How much frustration a ferromagnet on the simplex-decorated quartz net survives, J = (−1, −1, J₃, −1)

Spins 1/2 sit on the infinite quartz net with every site replaced by a fully connected group of sites, one for each of its bonds. Its 3D cell has twelve sites (A1 to A12), and A12(−1,−1,0) is A12 shifted by (−1,−1,0) cells. Each cell's 24 bonds form four symmetry classes:
class 1, J₁ = −1: A1–A3, A2–A9, A4–A7, A5–A11, A6–A10, A8–A12 (making dimers)
class 2, J₂ = −1: A1–A12, A2–A4, A3–A8, A5–A6, A7–A9, A10–A11 (making dimers)
class 3, J₃ > 0: A1–A8, A2–A7, A3–A12, A4–A9, A5–A10, A6–A11 (making dimers)
class 4, J₄ = −1: A1–A2, A3–A5, A4–A12(−1,−1,0), A6–A8(0,−1,0), A7–A10(−1,0,−1), A9–A11(0,0,−1) (making dimers)
H = Σ J Sᵢ·Sⱼ counts each bond once, with ħ = 1. Bound J₃*, the largest J₃ at which the fully polarized state is a ground state.

Bounds are rounded outwards (lower ones down, upper ones up), and a tiny safety margin can shift even round values. Gaps and percentages come from the printed bounds.

Let p₁, p₂, p₃, p₄ average the singlet projector Π = 1/4 − S·S by class. A cell's energy exceeds the polarized state's by 6p₁ + 6p₂ − 6J₃p₃ + 6p₄. Three spins obey aΠ₁₂ + bΠ₂₃ ≥ Π₁₃/(1/a + 1/b) for a, b > 0, like conductances in series. The path A1–A12–A8 spans a class-3 bond. Sharing each ferromagnetic coupling among that path's symmetry copies gives 1 to its one class-1 bond and 1 to its one class-2 bond. So J₃* ≥ 1/(1 + 1) = 1/2.

To test magnons of long wavelength, tilt the spins by small angles proportional to u = 0, 0, 0, 0, 0, 0, 1, 0, 1, 0, 0, 0 on A1, A2, A3, A4, A5, A6, A7, A8, A9, A10, A11, A12, growing by 0, 0 and −1 per cell along the axes. A bond's Π is then proportional to (Δu)², and by class Σ(Δu)² is 2 × 1² = 2, 0, 2 × 1² = 2 and 0. So J₃* ≤ 2/2 = 1.

Each of these optimized states lies below the polarized one for J₃ over its entry, by interval arithmetic.
state | J₃* ≤
two magnons over 3000 nearby relative positions, with Bloch phases (180°, 0°, 0°) per cell | 0.782
three magnons over 9000 nearby relative positions, with Bloch phases (0°, 180°, 180°) per cell | 0.802
four magnons over 12000 nearby relative positions, with Bloch phases (0°, 0°, 0°) per cell | 0.745
one 16-site and one 8-site cluster, repeated by (1,1,−1) (1,0,0) (0,1,1), with p₃ = 0.94 | 0.713
one 16-site and one 8-site cluster joined by six 4-site gates, repeated by (1,1,−1) (1,0,0) (0,1,1), with p₃ = 0.91 | 0.686

Spread the coefficients of 6p₁ + 6p₂ − 6J₃p₃ + 6p₄ over a cluster to make an operator W, perhaps with added terms whose weights cancel over equivalent places. If W ≥ 0, then summing its symmetry copies shows that no state lies below the polarized one, so J₃* ≥ J₃. Here are six of 50 clusters tried with tuned weights, each the best trade-off of bound and simplicity in its size range, except IV, picked as a weaker contrast:
I, a class-1 bond with its four neighbours: A1, A3, A8, A12, A2, A5
II, a tetrahedron with its four neighbours: A1, A3, A8, A12, A2, A5, A6(0,1,0), A4(1,1,0)
III, A1 with its four neighbours and six further sites: A1, A3, A12, A8, A2, A9, A4, A7, A5, A4(1,1,0), A6(0,1,0)
IV, a class-3 bond with its four neighbours and six further sites: A1, A8, A3, A12, A2, A6(0,1,0), A9, A10(0,1,0), A4, A5(0,1,0), A7, A11(0,1,0)
V, A1 with its four neighbours and eight further sites: A1, A3, A12, A8, A2, A9, A4, A7, A5, A4(1,1,0), A6(0,1,0), A6, A10
VI, a class-4 bond with its six neighbours and six further sites: A1, A2, A3, A9, A4, A12, A7, A8, A5, A11(0,0,−1), A4(1,1,0), A12(−1,−1,0), A6(0,1,0), A10(−1,0,−1)
The table has the best J₃ at which a search by Newton's method certified each, to 0.001, with the number of free weights in brackets.
cluster | sites | equal weights | tuned weights | added pair terms | added four-site terms | gap relative to 0.686 | seconds
I | 6 | 0.590 | 0.590 (1) | none free | none free | 14% | 0.3
II | 8 | 0.595 | none free | none free | none free | 13% | 0.4
III | 11 | 0.558 | 0.618 (12) | 0.622 (30) | not run | 9.3% | 13
IV | 12 | 0.569 | 0.615 (7) | 0.615 (13) | not run | 10% | 7
V | 13 | 0.499 | 0.618 (15) | 0.623 (48) | not run | 9.2% | 110
VI | 14 | 0.611 | 0.627 (6) | 0.633 (18) | not run | 7.7% | 16

At J₃ = 0.62, number the sites of VI from 1 to 14 and share out these weights evenly:
Π, class 1, total 6: 3.2 over 1–3, 2–4; 2.8 over 5–7, 6–8
Π, class 2, total 6: 3.2 over 1–6, 2–5; 2.8 over 3–8, 4–7
Π, class 3, total −3.72: −2.62 over 1–8, 2–7; −1.1 over 3–6, 4–5
Π, class 4, total 6: 3 over 1–2; 0.6 over 3–9, 4–10; 0.7 over 5–12, 6–11; 1.7 over 7–14, 8–13
Interval Cholesky factorization proves W ≥ 0.025 outside the polarized multiplet, where it vanishes, so J₃* ≥ 0.62. The table's 0.627 comes from a separate certificate at that J₃, with the weights tuned to seven decimals.

The best lower bound is the table's entry for VI with added pair terms, whose certificate isn't printed. So 0.633 ≤ J₃* ≤ 0.686. Cluster VI closes 72% of the distance from 0.5 to 0.686. The softest single magnon found would put the threshold at 1.000, which the state of one 16-site and one 8-site cluster joined by six 4-site gates proves too high by at least 0.314.